Quantum energy of a crystal with the L1₀ structure at T = 1/10

An infinite crystal has lattice vectors (1, 1, 0), (1, −1, 0) and (0, 0, 2), with A of mass 1 at (0, 0, 0) and B of mass 2 at (1, 0, 1). Each pair along a unit vector n has energy ½κ(n·(u − u′))² in its displacements, with κ = 3 at distance √2 and κ = 2 at distance 2. With ħ and Boltzmann's constant 1, bound W, the excess of the quantum over the classical mean energy per mode.

Bounds are rounded outwards (lower ones down, upper ones up), and the gaps between them come from the printed numbers.

W is the mean of g = T(y coth y − 1), y = 5√x, over the eigenvalues x = ω² of D, the matrix of force constants with each row divided by the mass of its site. As a sum of 2Tx/(x + ν²) over Matsubara frequencies ν, g(x) has derivatives of alternating sign. Since (a − b)² ≤ 2a² + 2b² for each spring, x is at most twice the highest ω² of one atom with the rest clamped, so x ≤ 32.

Site A has eight springs of 3 to mass 2, four springs of 3 to mass 1 and six springs of 2 to mass 1, so its own block of D has eigenvalues 16, 16, 16 and it adds to tr D² 3×16² + 8×9/2 + 4×9 + 6×4 = 864.
Site B has four springs of 3 to mass 2, eight springs of 3 to mass 1 and six springs of 2 to mass 2, so its own block of D has eigenvalues 8, 8, 8 and it adds to tr D² 3×8² + 4×9/4 + 8×9/2 + 6×1 = 243.

For k = 0, 1, …, the moments mₖ = ⟨xᵏ⟩ begin 1, 12, 369/2, 13185/4, 515507/8, 10657791/8, 1830371811/64. The means of (32 − x)xᵏ begin 20, 399/2, 10431/4, 328333/8, 5838433/8, 898022685/64.

A Gauss, Radau or Lobatto rule replaces the spectrum by a few weighted nodes with the same moments up to order K, fixing none, one or both ends of x's range as nodes. The others are the roots of a polynomial that is orthogonal under the weight which vanishes at those ends. The rule integrates a Hermite interpolant of g, whose remainder has one sign, so rules with a node at 0 give lower bounds and the others upper bounds.
K = 1: Lobatto gives (5/8) g(0) + (3/8) g(32), so W ≥ 1.023.
   Gauss gives g(12), so W ≤ 1.633.
K = 2: Radau gives (9/41) g(0) + (32/41) g(123/8), so W ≥ 1.452.
   Radau gives (800/881) g(399/40) + (81/881) g(32) ≈ 1.3432 + 0.2509, so W ≤ 1.595.
K = 3: Lobatto gives (289/1952) g(0) + 0.80631 g(183/14) + (387/8480) g(32) ≈ 0 + 1.3770 + 0.1245, so W ≥ 1.501.
   Gauss, from the roots of 18x² − 481x + 2451, gives 0.6046 g(6.853) + 0.3954 g(19.87) ≈ 0.731 + 0.842, so W ≤ 1.573.
K = 4: Radau, from the roots of 14706x² − 440273x + 2729643, gives 0.05848 g(0) + 0.6396 g(8.767) + 0.30195 g(21.171) ≈ 0 + 0.883 + 0.664, so W ≥ 1.547.
   Radau, from the roots of 98838x² − 2404691x + 11099553, gives 0.5295 g(6.191) + 0.45695 g(18.138) + 0.013543 g(32) ≈ 0.6058 + 0.9274 + 0.0370, so W ≤ 1.571.
K = 5: Lobatto, from the roots of x² − 27.799x + 157.65, gives 0.04259 g(0) + 0.5948 g(7.937) + 0.3563 g(19.86) + 0.006327 g(32) ≈ 0 + 0.778 + 0.758 + 0.017, so W ≥ 1.553.
   Gauss, from the roots of 3830976x³ − 153256338x² + 1741581713x − 5251040835, gives 0.3413 g(4.798) + 0.4547 g(12.69) + 0.2040 g(22.52) ≈ 0.340 + 0.764 + 0.464, so W ≤ 1.568.

Gaps are relative to the last row's midpoint, W ≈ 1.57, and some odd K are skipped.
K | W ≥ | W ≤ | gap/W
6 | 1.5601 | 1.5670 | 0.44%
7 | 1.5616 | 1.5663 | 0.30%
8 | 1.5634 | 1.5661 | 0.17%
10 | 1.5646 | 1.5658 | 0.076%
12 | 1.56505 | 1.56561 | 0.036%
These rules and 12 exact moments took 0.5 s. The Wigner–Kirkwood series begins with about 10.00 − 256.3 + 10900 − 532725 ≈ −522071, with growing terms. At K = 8, knowing only x ≤ 64 gives W ≤ 1.5662, and having no ceiling W ≤ 1.5663, which multiply the gap by 1.0 and 1.1.

The derivatives of √x alternate too, so the K = 12 rules put the zero-point energy per mode at 1.6645 ≤ ⟨ω⟩/2 ≤ 1.6657.